Partition function of an Ising ferromagnet on a 3×3 patch of the triangular lattice

Spins σ = ±1 on sites a to i have H = −ΣJσσ′ over 16 bonds.
J = 1: ab, ad, ae, bc, be, bf, cf, de, dg, dh, ef, eh, ei, fi, gh, hi
Bound ln Z at kT = 2.

Bounds are rounded outwards (lower ones down, upper ones up), and the gaps between them come from the printed numbers.

As a trial state, keep only the tree ae, bf, cf, de, dg, dh, ef, ei. Correlations multiply along it, with t = tanh(1/2) = 0.4621, so the other bonds' J⟨σσ⟩ are: ab via ef, t³; ad via e, t²; bc via f, t²; be via f, t²; eh via d, t²; fi via e, t²; gh via d, t²; hi via de, t³. Gibbs–Bogoliubov adds (6t² + 2t³)/T to 9 ln 2 + 8 ln cosh(1/2), so ln Z ≥ 7.938. Retuning the tree's correlations gives 9.144, with ef moving most, to 0.95.

If a random tree contains each bond with probability ρ, then H is the mean of tree models with couplings J/ρ, and convexity bounds ln Z from above. With the two trees
ad, ae, bc, bf, dg, eh, ei, fi
ab, be, cf, de, dh, ef, gh, hi
equally likely, ln Z ≤ 9 ln 2 + 8 ln cosh(1) ≤ 9.709. Over all 2,080 spanning trees, ρ is the effective resistance: about 0.42 on be, de, ef, eh; 28/65 on bf, dh; 23/52 on ae, ei; about 0.54 on ab, ad, fi, hi; 79/130 on bc, cf, dg, gh. The unrounded values give 9.747.

Any n sites can hold Σρ ≤ n − 1, and within that limit the best ρ evens out |J|/ρ. The densest part is the whole graph, with Σ|J| = 16 for eight tree bonds. So ln Z ≤ 9 ln 2 + 8 ln cosh(1) ≤ 9.709, whatever the signs.

Splitting Z by the relative signs of some spins merges them into one, which feels the sum of their fields. Each line bounds one branch's ln Z with its own best ρ, after any constant ΣJσσ′/T among the merged spins.
a = e: field 2b + 2d + f + h + i; 1/2 + 8 ln 2 + 5 ln cosh(11/10) + 2 ln cosh(1) ≤ 9.4725
a = −e: field −f − h − i; −1/2 + 8 ln 2 + 3 ln cosh(5/6) + 4 ln cosh(3/4) ≤ 7.0179
a = e = i: field 2b + 2d + 2f + 2h; 1 + 7 ln 2 + 4 ln cosh(5/4) + 2 ln cosh(1) ≤ 9.2626
a = e = −i: field 2b + 2d; 7 ln 2 + 2 ln cosh(1) + 4 ln cosh(3/4) ≤ 6.7527
a = −e = i: field 0; −1 + 7 ln 2 + 4 ln cosh(3/4) ≤ 4.8851
a = −e = −i: field −2f − 2h; 7 ln 2 + 2 ln cosh(1) + 4 ln cosh(3/4) ≤ 6.7527
a = e = i = b: field c + 2d + 3f + 2h; 2 + 6 ln 2 + ln cosh(3/2) + 2 ln cosh(5/4) + 2 ln cosh(1) ≤ 9.1534
a = e = i = −b: field −c + 2d + f + 2h; 6 ln 2 + 2 ln cosh(5/4) + ln cosh(1) + 2 ln cosh(3/4) ≤ 6.3807
a = e = −i = b: field c + 2d + f; 1 + 6 ln 2 + ln cosh(1) + 4 ln cosh(3/4) ≤ 6.6258
a = e = −i = −b: field −c + 2d − f; −1 + 6 ln 2 + ln cosh(1) + 4 ln cosh(3/4) ≤ 4.6258
a = −e = i = b: field c + f; −1 + 6 ln 2 + 4 ln cosh(3/4) ≤ 4.1920
a = −e = i = −b: field −c − f; −1 + 6 ln 2 + 4 ln cosh(3/4) ≤ 4.1920
a = −e = −i = b: field c − f − 2h; 6 ln 2 + ln cosh(1) + 4 ln cosh(3/4) ≤ 5.6258
a = −e = −i = −b: field −c − 3f − 2h; 6 ln 2 + ln cosh(3/2) + 2 ln cosh(1) + 2 ln cosh(3/4) ≤ 6.3985
The table sums Z over these branches and those of further splits, giving each its own retuned tree for the lower bound. The spins are picked greedily for the upper bound, in an untimed search. Gaps are relative to ln Z − 9 ln 2, which by enumeration is 3.034.
spins merged | ln Z ≥ | ln Z ≤ | gap | time
ae | 9.177 | 9.555 | 12% | 0.07 s
aei | 9.204 | 9.424 | 7.3% | 0.1 s
aeib | 9.221 | 9.385 | 5.4% | 0.2 s
aeibh | 9.239 | 9.346 | 3.5% | 0.3 s
aeibhc | 9.255 | 9.309 | 1.8% | 0.5 s

Of eight rings of 3 bonds, none is frustrated; of eight rings of 4 bonds, none is frustrated. Enumeration gives the levels −16 (×2), −12 (×4), −10 (×4), −8 (×22), … and ln Z = 9.272. Bethe's choice ρ = 1 gives 8.160, which the bounds already show to be too low. At other temperatures, without branching, ln Z is bounded as follows.
T | tree ≥ | exact | reweighted ≤
8 | 6.31 | 6.38 | 6.49
4 | 6.67 | 6.89 | 7.20
1 | 16.73 | 16.74 | 16.84
1/2 | 32.69 | 32.69 | 32.70